N-representability conditions along a potential curve: starting from 6 electrons in 6 orbitals of methylglyoxal with its C1–C2 bond stretched to 1.75 Å

We compare three geometries.
A. Methylglyoxal (C₃H₄O₂, SMILES CC(=O)C=O, with its heavy atoms numbered from the left), with its C1–C2 bond stretched from 1.49 to 1.75 Å. Bond lengths in Å: C2–O3 1.20; C1–H8 1.09.
B. Methylglyoxal, with its C1–C2 bond stretched from 1.49 to 2.50 Å. Bond lengths in Å: C2–O3 1.20; C1–H8 1.09.
C. Methylglyoxal, with its C1–C2 bond stretched from 1.49 to 3.65 Å. Bond lengths in Å: C2–O3 1.20; C1–H8 1.09.

We keep 6 electrons in 6 localized RHF/6-31G* orbitals, and freeze the other 32. Filled in the mean field: 1 = σ(C1–H8), 2 = π(C2–O3), 3 = σ(C1–C2). Empty: 4 = π*(C2–O3), 5 = σ*(C1–C2), 6 = σ*(C1–H8).

H = Σ h_pq E_pq + ½ Σ (pq|rs)(E_pq E_rs − δ_qr E_ps), where E_pq = a_p†a_q + b_p†b_q, and a and b annihilate up and down electrons. Our bounds are for this finite model, defined by these rounded integrals, with h_pq = h_qp, (pq|rs) = (qp|rs) = (rs|pq) and all others zero. Repulsion integrals under 15 were replaced by their mean field. All energies are in millihartree. H leaves out the nuclear repulsion and the frozen electrons' energy, which change with the geometry, so only the gaps can be compared between geometries. Each integral is given at A/B/C.
h11 = −2514/−2323/−2086, h22 = −2203/−2079/−2025, h33 = −2713/−2206/−2023, h44 = −1961/−1785/−1713, h55 = −2071/−1950/−1771, h66 = −1627/−1421/−1188, h12 = 20/4/0, h13 = −108/−48/−1, h15 = −58/−38/0, h16 = −196/−102/−58, h23 = 2/2/3, h24 = −131/−73/−36, h35 = 22/47/73, h36 = −50/−46/−44, h45 = −1/−1/0, h46 = 49/14/2, h56 = −9/−40/−61
(11|11) = 690/698/698, (11|22) = 196/155/117, (11|33) = 379/308/223, (11|44) = 228/175/129, (11|55) = 401/364/337, (11|66) = 633/636/636, (22|22) = 584/594/604, (22|33) = 337/307/310, (22|44) = 528/526/521, (22|55) = 345/308/272, (22|66) = 194/154/117, (33|33) = 634/492/462, (33|44) = 422/386/407, (33|55) = 578/447/354, (33|66) = 379/303/219, (44|44) = 565/564/565, (44|55) = 420/359/305, (44|66) = 225/172/127, (55|55) = 577/465/385, (55|66) = 403/360/329, (66|66) = 633/633/632
(13|13) = 15/0/0, (15|15) = 20/22/23, (16|16) = 155/155/155, (24|24) = 155/152/147, (34|34) = 29/34/48, (35|35) = 153/145/128, (36|36) = 15/0/0, (45|45) = 23/18/15, (56|56) = 20/18/18
(11|14) = 34/0/0, (11|24) = 33/19/0, (11|35) = 94/107/107, (11|36) = 25/23/22, (22|14) = −17/0/0, (22|16) = 19/0/0, (22|24) = −91/−97/−102, (22|35) = −81/−90/−88, (33|13) = 20/18/0, (33|15) = 29/19/0, (33|16) = 79/51/29, (33|24) = 87/75/82, (33|35) = −31/−64/−111, (44|14) = −20/0/0, (44|15) = 17/0/0, (44|16) = 26/15/0, (44|24) = 0/0/17, (44|35) = −115/−130/−132, (55|15) = 21/15/0, (55|16) = 92/78/70, (55|24) = 72/43/21, (66|14) = 30/0/0, (66|16) = −15/−16/−17, (66|24) = 31/18/0, (66|35) = 98/106/103, (66|36) = 18/19/20
(13|15) = 15/16/0, (14|35) = 16/0/0, (15|56) = 17/17/16, (16|35) = 38/36/32, (23|34) = 16/18/25, (24|35) = −34/−37/−37, (34|45) = −24/−23/−22, (36|56) = 16/0/0

We want one set of conditions that bounds the energy E of the lowest singlet well at all three geometries. Which are needed where? The variational 2-RDM (two-electron reduced density matrix) lower bound, or bootstrap, is a semidefinite program. Its unknowns are the one- and two-body moments (expectation values), and it minimizes ⟨H⟩ under conditions that the true state meets. The moments that it finds, the minimizer, need not be those of any state. They can be taken real, and averaged over spin rotations. We start with the sum rules ⟨N⟩ = 6, ⟨E_pq N⟩ = 6⟨E_pq⟩ and ⟨S²⟩ = 0, and with ⟨O†O⟩ ≥ 0 for every O that removes two electrons (the P condition), adds two (Q) or moves one (G). At each step we try further conditions, going on to larger ones, up to a limit, if none gains much. We shortlist them by their results, and from that list keep the cheapest that lowers the largest gap at least nine tenths as much as the best.

For orbital 1, say, α1 = a1†a1, β1 = b1†b1, α1′ = 1 − α1, n1 = E11, m1 = 2 − n1, S1 is its spin, and s1 and d1 project on single and double occupation. Numbers are computed in floating point unless they are called proved. Proved bounds are rounded outwards. Unproved energies and gains can be off by 1 in their last digit, as we round them so that they add up. Working uses the printed numbers, an expectation value given without working uses the unrounded moments, and a 0 may be a small number rounded.

The upper bounds come from trial states. Their main configurations are given as the number of electrons in each orbital, with their weights rounded down.
At A, the lowest singlet eigenvector is at −9398.299, with 222000 94.5%, 202200 2.9%, 220020 1.1%, 022002 0.74%, 211110 0.13%, 212100 0.12%.
At B, the lowest singlet eigenvector is at −8429.632, with 222000 91.3%, 220020 3.9%, 202200 2.6%, 022002 0.71%, 211110 0.27%, 212100 0.23%.
At C, the lowest singlet eigenvector is at −7976.988, with 222000 90.8%, 220020 3.5%, 202200 2.4%, 221010 0.82%, 022002 0.71%, 211110 0.47%.

Step 1. P, Q and G leave gaps of 3.403, 4.100 and 7.114.

We look at A. We show a few of the moments, rounded, in units of 10⁻⁴. We mostly pick ones that differ a lot from the trial state's, or that a test below depends on.
moment | meaning | trial state | minimizer
m2m3 | holes in π(C2–O3) times holes in σ(C1–C2) | 34 | 307
m2n5 | holes in π(C2–O3) times electrons in σ*(C1–C2) | 35 | 301
m3n5 | holes in σ(C1–C2) times electrons in σ*(C1–C2) | 511 | 573
n4n5 | electrons in π*(C2–O3) times electrons in σ*(C1–C2) | 38 | 319
E42² | a pair from π(C2–O3) to π*(C2–O3) | −3400 | −3484
E65² | a pair from σ*(C1–C2) to σ*(C1–H8) | 30 | 70
E41E53 | electrons from σ(C1–H8) to π*(C2–O3) and from σ(C1–C2) to σ*(C1–C2) | −368 | −775
Against the trial state, the minimizer changes the terms of H that move no electrons by +4.91. Among the others, it saves most on moving a pair from π(C2–O3) to π*(C2–O3) (−1.31), then two electrons from σ(C1–H8) and σ(C1–C2) to π*(C2–O3) and σ*(C1–C2) (−1.30), then a pair from σ(C1–C2) to π*(C2–O3) (−1.11).
With K = n4 + n5 + n6 electrons excited, ⟨K(K − 1)⟩/⟨K⟩ would be 1 for double excitations alone. It is 1.05 in the trial state and 2.17 in the minimizer, whose excitations come in larger bunches.

To find the numbered tests, we scan thousands of simple inequalities at the minimizer, and pick a few that it breaks, favouring short ones with a large estimated gain. For contrast, we sometimes add one that it meets.

Erdahl's T1 condition is ⟨O†O + OO†⟩ ≥ 0 for any sum O of products of three annihilators. The three-body terms cancel.
(1) This tests the amplitude for moving a pair from σ*(C1–C2) to σ*(C1–H8) with the T1 operators u = a3a5b5 and v = a3a6b6, writing (u,v) for ⟨u†v + vu†⟩.
(u,u) = ⟨α3α5β5 + α3′α5′β5′⟩ = ⟨α3′ − α3′α5 − α3′β5 + α5β5⟩ = 155 − 152 − 134 + 129 = −2, which is already impossible
(v,v) = ⟨α3α6β6 + α3′α6′β6′⟩ = ⟨α3′ − α3′α6 − α3′β6 + α6β6⟩ = 155 − 51 − 48 + 86 = 142
(u,v) = ⟨a6†b6†b5a5⟩ = 35
For O = 5u − v, (O,O) = 25(−2) + 142 − 10(35) = −258, which is impossible. The trial state gives 205. Mixing in 258/463 ≈ 56% of the trial state would repair it, so alone it can close at most that much of the gap.

(2) An orbital that is empty or doubly occupied acts as a spin ½ (Anderson's pseudospin), which adding a pair flips. W = ¼[(n5 − 1)(n6 − 1) + (E56² + E65²)] is a product of the pseudospins of σ*(C1–C2) and σ*(C1–H8). It is ¼ or −¾ if neither is singly occupied, and otherwise 0. So W ≤ ¼(1 − s5).
⟨¼(1 − s5) − W⟩ = ⟨¼ n6 + ½ d5 − ¼ n5n6 − ½ E65²⟩ = ¼(186) + ½(129) − ¼(204) − ½(70) = 25, so it holds. The trial state gives 85.

We look at B.
moment | meaning | trial state | minimizer
m2n5 | holes in π(C2–O3) times electrons in σ*(C1–C2) | 104 | 882
m3n4 | holes in σ(C1–C2) times electrons in π*(C2–O3) | 131 | 938
n4n5 | electrons in π*(C2–O3) times electrons in σ*(C1–C2) | 104 | 930
E43² | a pair from σ(C1–C2) to π*(C2–O3) | −501 | −1050
E42E53 | electrons from π(C2–O3) to π*(C2–O3) and from σ(C1–C2) to σ*(C1–C2) | 1008 | 1307
Against the trial state, the minimizer changes the terms of H that move no electrons by +3.67. Among the others, it saves most on moving two electrons from π(C2–O3) and σ(C1–C2) to π*(C2–O3) and σ*(C1–C2) (−2.21), then a pair from σ(C1–C2) to π*(C2–O3) (−1.87), then a pair from π(C2–O3) to π*(C2–O3) (−1.63).
⟨K(K − 1)⟩/⟨K⟩ is 2.18, against 1.09 in the trial state.

(3) This tests the amplitude for moving two electrons from σ(C1–C2) and π*(C2–O3) to π(C2–O3) and σ*(C1–C2) with the T1 operators u = b3a4a5, v = a2b3a5 and w = a2a5b5.
(u,u) = ⟨β3α4α5 + β3′α4′α5′⟩ = ⟨β3′ − β3′α4 − β3′α5 + α4α5⟩ = 482 − 238 − 456 + 229 = 17
(v,v) = ⟨α2β3α5 + α2′β3′α5′⟩ = ⟨α5 + α2′β3′ − α2′α5 − β3′α5⟩ = 481 + 225 − 217 − 456 = 33
(w,w) = ⟨α2α5β5 + α2′α5′β5′⟩ = ⟨α2′ − α2′α5 − α2′β5 + α5β5⟩ = 354 − 217 − 224 + 456 = 369
(u,v) = ⟨a4†a2β3′ − a4†a2α5⟩ = 35 − 13 = 22
(u,w) = ⟨a2†b5†b3a4⟩ = −112
(v,w) = ⟨b5†b3α2′ − b5†b3α5⟩ = 31 − (−66) = 97
For O = 3u − 2v + w, (O,O) = 9(17) + 4(33) + 369 − 12(22) + 6(−112) − 4(97) = −670, which is impossible. The trial state gives 243.

We look at C.
moment | meaning | trial state | minimizer
m1n5 | holes in σ(C1–H8) times electrons in σ*(C1–C2) | 43 | 271
m2n4 | holes in π(C2–O3) times electrons in π*(C2–O3) | 1163 | 1423
m3n4 | holes in σ(C1–C2) times electrons in π*(C2–O3) | 207 | 914
n4n5 | electrons in π*(C2–O3) times electrons in σ*(C1–C2) | 142 | 959
E53² | a pair from σ(C1–C2) to σ*(C1–C2) | −3784 | −4014
Against the trial state, the minimizer changes the terms of H that move no electrons by +4.39. Among the others, it saves most on moving a pair from σ(C1–C2) to σ*(C1–C2) (−2.94), then a pair from σ(C1–C2) to π*(C2–O3) (−2.89), then a pair from π(C2–O3) to π*(C2–O3) (−2.80).
⟨K(K − 1)⟩/⟨K⟩ is 2.21, against 1.06 in the trial state.

(4) This tests the amplitude for moving an electron from π(C2–O3) to π*(C2–O3) with the T1 operators u = b2a3a4, v = a3a4b4 and w = a2b2a5.
(u,u) = ⟨β2α3α4 + β2′α3′α4′⟩ = ⟨α4 + β2′α3′ − β2′α4 − α3′α4⟩ = 385 + 187 − 335 − 223 = 14
(v,v) = ⟨α3α4β4 + α3′α4′β4′⟩ = ⟨α3′ − α3′α4 − α3′β4 + α4β4⟩ = 529 − 223 − 234 + 349 = 421
(w,w) = ⟨α2β2α5 + α2′β2′α5′⟩ = ⟨α5 + α2′β2′ − α2′α5 − β2′α5⟩ = 526 + 326 − 185 − 195 = 472
(u,v) = ⟨−b4†b2α3′ + b4†b2α4⟩ = −82 + (−85) = −167
(u,w) = ⟨−a2†a5†a4a3⟩ = −141
(v,w) = 0
For O = 5u + 2v + w, (O,O) = 25(14) + 4(421) + 472 + 20(−167) + 10(−141) + 4(0) = −2244, which is impossible. The trial state gives 759.

(5) X = α5 + α6 − α1′ takes integer values, so X(X − 1) ≥ 0.
⟨½X(X − 1)⟩ = ⟨α1′ − α1′α5 − α1′α6 + α5α6⟩ = 101 − 66 − 94 + 14 = −45, which is impossible. The trial state gives 0.

T2 is like T1, but for products of a creator followed by two annihilators. Braces limit O to some orbitals. Three sets in braces give the orbitals for each of O's three factors. Doublet or quartet limits O to that spin. We can ask that a few orbitals have a positive reduced density matrix, with only the electron numbers and spins that the other orbitals can complete. Its higher moments are new unknowns, shared with any other condition on those orbitals.
A condition's cost is its number of Lagrange multipliers: one for an equation or inequality, and r(r + 1)/2 for each spin block with r rows, which makes 2034 for P, Q and G. Its gain is the rise in the bound when we add it and solve again.
To search for good orbitals for a type of condition, we estimate the gains of many choices at one geometry, solve with up to three of the most promising, and list the best at that geometry. Other candidates may just take the orbitals of a numbered test. In all we solve with 23 conditions, and list 13.
condition | cost | gain at A | gain at B | gain at C | largest gap
(2) alone | 1 | 0.000 | 0.000 | 0.000 | 7.114
(1) alone | 1 | 0.166 | 0.000 | 0.000 | 7.114
(5) alone | 1 | 0.000 | 0.038 | 0.835 | 6.279
(3) with any coefficients | 6 | 0.022 | 0.510 | 0.624 | 6.490
(4) with any coefficients | 6 | 0.059 | 0.331 | 1.449 | 5.665
(5) for every choice of orbitals | 20 | 0.006 | 0.047 | 0.852 | 6.262
doublet T2 on {3,5}†{2}{2,4} | 21 | 0.390 | 1.261 | 2.288 | 4.826
T1 on {3,5,6} | 37 | 0.184 | 0.001 | 0.010 | 7.104
doublet T2 on {1,2,4}†{3}{1,5} | 78 | 0.321 | 0.115 | 0.206 | 6.908
doublet T1 on {2,3}{4,5}{2,3,4} | 105 | 0.603 | 1.893 | 4.235 | 2.879
density matrix of {2,4,5} | 105 | 0.850 | 1.977 | 3.629 | 3.485
T1 on {2,3,4,5} | 220 | 1.085 | 2.777 | 5.638 | 2.318
doublet T2 on {3,4,5}†{2,4}{2,3,4} | 300 | 0.793 | 1.984 | 3.193 | 3.921
We keep T1 on {2,3,4,5}, and the gaps become 2.318, 1.323 and 1.476.

Step 2. The largest gap is at A.
moment | meaning | trial state | minimizer
m1m2 | holes in σ(C1–H8) times holes in π(C2–O3) | 12 | 182
m1n6 | holes in σ(C1–H8) times electrons in σ*(C1–H8) | 327 | 354
m2n6 | holes in π(C2–O3) times electrons in σ*(C1–H8) | 13 | 178
S5·S6 | spin correlation of σ*(C1–C2) and σ*(C1–H8) | 0 | 7
E41E53 | electrons from σ(C1–H8) to π*(C2–O3) and from σ(C1–C2) to σ*(C1–C2) | −368 | −732
⟨K(K − 1)⟩/⟨K⟩ is 1.73, against 1.05 in the trial state.

(6) The spin of σ*(C1–C2) can couple to σ*(C1–H8) only while that holds one electron, and S5·S6 is −¾ in a singlet and ¼ in a triplet. So S5·S6 ≤ ¼ s6.
⟨¼ s6 − S5·S6⟩ = ¼(13) − 7 = −3.75, which is impossible. The trial state gives 3.2.

(7) This tests the amplitude for moving a pair from σ(C1–H8) to σ(C1–C2) with the T1 operators u = a1b1a6 and v = a3b3a6.
(u,u) = ⟨α1β1α6 + α1′β1′α6′⟩ = ⟨α6 + α1′β1′ − α1′α6 − β1′α6⟩ = 92 + 88 − 91 − 86 = 3
(v,v) = ⟨α3β3α6 + α3′β3′α6′⟩ = ⟨α6 + α3′β3′ − α3′α6 − β3′α6⟩ = 92 + 130 − 42 − 38 = 142
(u,v) = ⟨a3†b3†b1a1⟩ = 40
For O = 5u − v, (O,O) = 25(3) + 142 − 10(40) = −183, which is impossible. The trial state gives 94. So alone it can close at most 183/277 ≈ 66% of the gap.

We solve with 15 conditions, and list 9.
condition | cost | gain at A | gain at B | gain at C | largest gap
(7) alone | 1 | 0.136 | 0.000 | 0.000 | 2.182
density matrix of {5,6} | 15 | 0.007 | 0.000 | 0.000 | 2.311
(6) for every choice of orbitals | 30 | 0.006 | 0.000 | 0.000 | 2.312
quartet T2 on {3,5}†{1,4,5}{3,4,5} | 78 | 0.261 | 0.002 | 0.003 | 2.057
density matrix of {1,3,6} | 105 | 0.468 | 0.355 | 0.414 | 1.850
density matrix of {1,5,6} | 105 | 0.474 | 0.333 | 0.518 | 1.844
doublet T1 on {1,6}{1,3,5}{3,5,6} | 171 | 0.478 | 0.450 | 0.518 | 1.840
quartet T1 | 210 | 0.545 | 0.077 | 0.022 | 1.773
doublet T1 on {1,3,4,6} | 210 | 0.419 | 0.078 | 0.061 | 1.899
We keep quartet T1, and the gaps become 1.773, 1.246 and 1.454.

Step 3. The largest gap is at A.
moment | meaning | trial state | minimizer
m1m2 | holes in σ(C1–H8) times holes in π(C2–O3) | 12 | 219
m1n4 | holes in σ(C1–H8) times electrons in π*(C2–O3) | 17 | 231
m1n6 | holes in σ(C1–H8) times electrons in σ*(C1–H8) | 327 | 356
E31² | a pair from σ(C1–H8) to σ(C1–C2) | 30 | 96
E41E53 | electrons from σ(C1–H8) to π*(C2–O3) and from σ(C1–C2) to σ*(C1–C2) | −368 | −625
⟨K(K − 1)⟩/⟨K⟩ is 1.66, against 1.05 in the trial state.

(8) This tests the amplitude for moving a pair from σ(C1–H8) to σ(C1–C2) with the T1 operators u = a1b1a6, v = a3b3a6 and w = a2b2a6.
(u,u) = ⟨α1β1α6 + α1′β1′α6′⟩ = ⟨α6 + α1′β1′ − α1′α6 − β1′α6⟩ = 93 + 89 − 91 − 87 = 4
(v,v) = ⟨α3β3α6 + α3′β3′α6′⟩ = ⟨α6 + α3′β3′ − α3′α6 − β3′α6⟩ = 93 + 128 − 26 − 30 = 165
(w,w) = ⟨α2β2α6 + α2′β2′α6′⟩ = ⟨α6 + α2′β2′ − α2′α6 − β2′α6⟩ = 93 + 307 − 54 − 52 = 294
(u,v) = ⟨a3†b3†b1a1⟩ = 48
(u,w) = ⟨a2†b2†b1a1⟩ = −6
(v,w) = ⟨a3†b3†b2a2⟩ = 32
For O = 19u − 5v + w, (O,O) = 361(4) + 25(165) + 294 − 190(48) + 38(−6) − 10(32) = −3805, which is impossible. The trial state gives 2904. So alone it can close at most 3805/6709 ≈ 57% of the gap.

We solve with 15 conditions, and list 7.
condition | cost | gain at A | gain at B | gain at C | largest gap
(8) alone | 1 | 0.148 | 0.000 | 0.000 | 1.625
doublet T2 on {1,5}†{1,5}{1,6} | 105 | 0.023 | 0.070 | 0.220 | 1.750
T1 on {1,2,3,6} | 220 | 0.231 | 0.067 | 0.078 | 1.542
doublet T1 on {1,3}{5,6}{1,3,4,5,6} | 300 | 0.479 | 0.265 | 0.320 | 1.294
quartet T2 on {1,3,4,5}†{1,5,6}{3,5,6} | 300 | 0.476 | 0.383 | 0.409 | 1.297
doublet T2 on {1,3,6}†{5}{1,3,4,6} | 300 | 0.183 | 0.026 | 0.020 | 1.590
doublet T2 on {1,3,5}†{1,6}{1,5,6} | 300 | 0.170 | 0.216 | 0.360 | 1.603
We keep doublet T1 on {1,3}{5,6}{1,3,4,5,6}, and the gaps become 1.294, 0.981 and 1.134.

Step 4. The largest gap is at A.
moment | meaning | trial state | minimizer
m1m2 | holes in σ(C1–H8) times holes in π(C2–O3) | 12 | 205
m1n4 | holes in σ(C1–H8) times electrons in π*(C2–O3) | 17 | 217
m3n4 | holes in σ(C1–C2) times electrons in π*(C2–O3) | 51 | 79
E51n4 | an electron from σ(C1–H8) to σ*(C1–C2), times electrons in π*(C2–O3) | −26 | −124
E41E53 | electrons from σ(C1–H8) to π*(C2–O3) and from σ(C1–C2) to σ*(C1–C2) | −368 | −577
⟨K(K − 1)⟩/⟨K⟩ is 1.54, against 1.05 in the trial state.

(9) This tests the amplitude for moving an electron from σ(C1–H8) to σ*(C1–C2) with the T1 operators u = a3b4a5 and v = a1a3b4.
(u,u) = ⟨α3β4α5 + α3′β4′α5′⟩ = ⟨α3′ − α3′β4 − α3′α5 + β4α5⟩ = 146 − 20 − 142 + 19 = 3
(v,v) = ⟨α1α3β4 + α1′α3′β4′⟩ = ⟨β4 + α1′α3′ − α1′β4 − α3′β4⟩ = 327 + 18 − 54 − 20 = 271
(u,v) = ⟨−a5†a1α3′ + a5†a1β4⟩ = −1 + (−34) = −35
For O = 8u + v, (O,O) = 64(3) + 271 + 16(−35) = −97, which is impossible. The trial state gives 246.

T2′ extends T2 by letting each of its two squares add its own single annihilators, on any of the same orbitals, to O.
We solve with 29 conditions, and list 11.
condition | cost | gain at A | gain at B | gain at C | largest gap
(9) with any coefficients | 3 | 0.021 | 0.000 | 0.000 | 1.273
T1 on {3}{4}{1,5} | 13 | 0.024 | 0.000 | 0.000 | 1.270
doublet T1 on {1,5,6} | 36 | 0.000 | 0.083 | 0.130 | 1.294
density matrix of {1,2,4} | 105 | 0.134 | 0.002 | 0.028 | 1.160
doublet T1 on {1,5}{1,3,4}{3,4,5} | 171 | 0.169 | 0.043 | 0.044 | 1.125
quartet T2 on {1,2,5,6}†{1,4,6}{2,4,6} | 300 | 0.039 | 0.000 | 0.014 | 1.255
quartet T2 on {2,3,4}†{1,3,4,5}{2,3,4,5} | 465 | 0.149 | 0.025 | 0.043 | 1.145
T1 on {1,5,6}{1,3,4,5}{1,3,4,6} | 796 | 0.330 | 0.263 | 0.294 | 0.964
T1 on {1,2,3,4,5} | 875 | 0.360 | 0.125 | 0.124 | 1.010
T2′ on {1,3,4,5}†{1,2}{2,3,4} | 1695 | 0.243 | 0.011 | 0.035 | 1.099
all of T1 | 2695 | 0.559 | 0.334 | 0.391 | 0.743
We keep all of T1, and the gaps become 0.735, 0.647 and 0.743.

The non-parallelity error, the largest gap less the smallest, has gone from 3.711 to 0.096. For comparison, P, Q and G would leave 0.047, 0.068 and 0.051 with all of T2′ at a cost of 30201.

For the conditions that we kept, the Lagrange multipliers write H as a constant plus terms with nonnegative expectation values (a sum-of-squares certificate, too long to print). Rounding them and the trial states, checking in exact arithmetic and rounding the result outwards proves −9399.035 ≤ E(A) ≤ −9398.298, −8430.280 ≤ E(B) ≤ −8429.632 and −7977.731 ≤ E(C) ≤ −7976.987.
Evaluating the certificate in the trial state shows where the remaining gap at C is, rounded so as to add up: 0.018 in P, 0.044 in Q, 0.476 in G and 0.205 in all of T1. The other conditions have under 0.001 each.